A ground-state bootstrap for a spin-½ chain with XYY, YYX, YYZ and ZYY terms

Each site n ∈ ℤ has a spin ½, with Pauli matrices Xₙ, Yₙ, Zₙ, and

H = Σₙ [−XₙYₙ₊₁Yₙ₊₂ − YₙYₙ₊₁Xₙ₊₂ − 0.25 (YₙYₙ₊₁Zₙ₊₂ + ZₙYₙ₊₁Yₙ₊₂)].

Without a trial state, bound ⟨YₙYₙ₊₁Xₙ₊₂⟩ and the energy per site, e, in every translation-invariant ground state.

Bounds are rounded outwards (lower ones down, upper ones up). Widths and percentages come from the printed bounds.

A ground state is stationary and no local operator A can lower its energy, so ⟨[H, A]⟩ = 0 and ⟨A†[H, A]⟩ ≥ 0. Here

[H, Xₙ] = 2i(Xₙ₋₂Yₙ₋₁Zₙ − 0.25Yₙ₋₂Yₙ₋₁Yₙ + 0.25Zₙ₋₂Yₙ₋₁Zₙ + Xₙ₋₁ZₙYₙ₊₁ + Yₙ₋₁ZₙXₙ₊₁ + 0.25Yₙ₋₁ZₙZₙ₊₁ + 0.25Zₙ₋₁ZₙYₙ₊₁ − 0.25YₙYₙ₊₁Yₙ₊₂ + ZₙYₙ₊₁Xₙ₊₂ + 0.25ZₙYₙ₊₁Zₙ₊₂),
[H, Yₙ] = 2i(0.25Yₙ₋₂Yₙ₋₁Xₙ − Yₙ₋₂Yₙ₋₁Zₙ + 0.25XₙYₙ₊₁Yₙ₊₂ − ZₙYₙ₊₁Yₙ₊₂),
[H, Zₙ] = 2i(−Xₙ₋₂Yₙ₋₁Xₙ + Yₙ₋₂Yₙ₋₁Yₙ − 0.25Zₙ₋₂Yₙ₋₁Xₙ − Xₙ₋₁XₙYₙ₊₁ − Yₙ₋₁XₙXₙ₊₁ − 0.25Yₙ₋₁XₙZₙ₊₁ − 0.25Zₙ₋₁XₙYₙ₊₁ − XₙYₙ₊₁Xₙ₊₂ − 0.25XₙYₙ₊₁Zₙ₊₂ + YₙYₙ₊₁Yₙ₊₂).

A semidefinite program over locally translation-invariant density matrices on four spins gives only ⟨YₙYₙ₊₁Xₙ₊₂⟩ ≥ −0.708. Each line adds one equation, or the real part of one inequality, rescaled and with its strings translated to the origin. It was picked for its gain and brevity, from up to 12 violated ones tried at that step. Its value at the previous optimum and the program's new bound follow. Any last steps that gained almost nothing are left out.
- A = Y₁X₂ + 2Y₁Z₂: ⟨17X₁Y₂Y₃ + 37Y₁Y₂X₃ + 4Y₁Y₂Z₃ − Z₁Y₂Y₃⟩ ≥ 0 (was −26.16), and now ⟨YₙYₙ₊₁Xₙ₊₂⟩ ≥ −0.390.
- A = Z₁X₂: ⟨4X₁Y₂Y₃ + 12Y₁Y₂X₃ + Y₁Y₂Z₃ + 3Z₁Y₂Y₃⟩ ≥ 0 (was −1.38), and now ⟨YₙYₙ₊₁Xₙ₊₂⟩ ≥ −0.344.
- A = Y₁: ⟨X₁Y₂Y₃ + Y₁Y₂X₃ − 4Y₁Y₂Z₃ − 4Z₁Y₂Y₃⟩ = 0 (was −3.55), and now ⟨YₙYₙ₊₁Xₙ₊₂⟩ ≥ −0.271.
- A = 3Y₁X₂ + Y₁Z₂: ⟨41X₁Y₂Y₃ + 121Y₁Y₂X₃ + 27Y₁Y₂Z₃ + 7Z₁Y₂Y₃⟩ ≥ 0 (was −9.18), and now ⟨YₙYₙ₊₁Xₙ₊₂⟩ ≥ −0.255.

Starting afresh from e ≤ 1.458:
- A = X₁ − 3Z₁: ⟨119X₁Y₂Y₃ + 119Y₁Y₂X₃ + 33Y₁Y₂Z₃ + 33Z₁Y₂Y₃⟩ ≥ 0 (was −174.59), and now e ≤ 0.038.
- A = X₁ + 2Z₁: ⟨18X₁Y₂Y₃ + 18Y₁Y₂X₃ + Y₁Y₂Z₃ + Z₁Y₂Y₃⟩ ≥ 0 (was −5.44), and now e ≤ 0.001.
The short conditions tried left ⟨YₙYₙ₊₁Xₙ₊₂⟩ ≤ 0.708 almost or wholly unchanged.

The state may be averaged over complex conjugation and over the Pauli strings that commute with H, which settles many equations. With the remaining ones that fit the window (for single strings A within it), and the inequalities of all A on k adjacent spins, the bounds are as follows. Widths are those of e, relative to the estimate |e| ≈ 1.03042 from the trial state below.

spins | k | equations | ⟨YₙYₙ₊₁Xₙ₊₂⟩ | e | width / |e| | time
3 | 1 | 1 | −1 to 1 | −2.062 to 0.001 | 200% | 0.05 s
4 | 2 | 5 | −0.245 to 0.708 | −1.458 to 0.001 | 142% | 0.09 s
5 | 3 | 22 | 0.113 to 0.574 | −1.191 to −0.478 | 69% | 1 s
6 | 3 | 92 | 0.138 to 0.571 | −1.191 to −0.478 | 69% | 20 s

A matrix-product state of bond dimension 32 has ⟨YₙYₙ₊₁Xₙ₊₂⟩ = 0.4849 and proves e ≤ −1.03042. On five spins:

conditions | ⟨YₙYₙ₊₁Xₙ₊₂⟩
equations only | −0.576 to 0.576
equations, k = 1 | −0.573 to 0.576
equations, k = 2 | −0.199 to 0.576
equations, k = 3 | 0.113 to 0.574
e ≤ −1.03042 only | 0.333 to 0.578
equations, k = 3, e ≤ −1.03042 | 0.397 to 0.573

The interval from commutators, of width 0.461, is 1.9 times wider than the one from the trial energy, of width 0.245. On five spins positivity alone gives e ≥ −1.191, and commutators add nothing to these digits. Without a trial state, the best bounds are 0.138 ≤ ⟨YₙYₙ₊₁Xₙ₊₂⟩ ≤ 0.571 and −1.191 ≤ e ≤ −0.478. They come from the first table's row for six spins. The programs' certificates are not printed.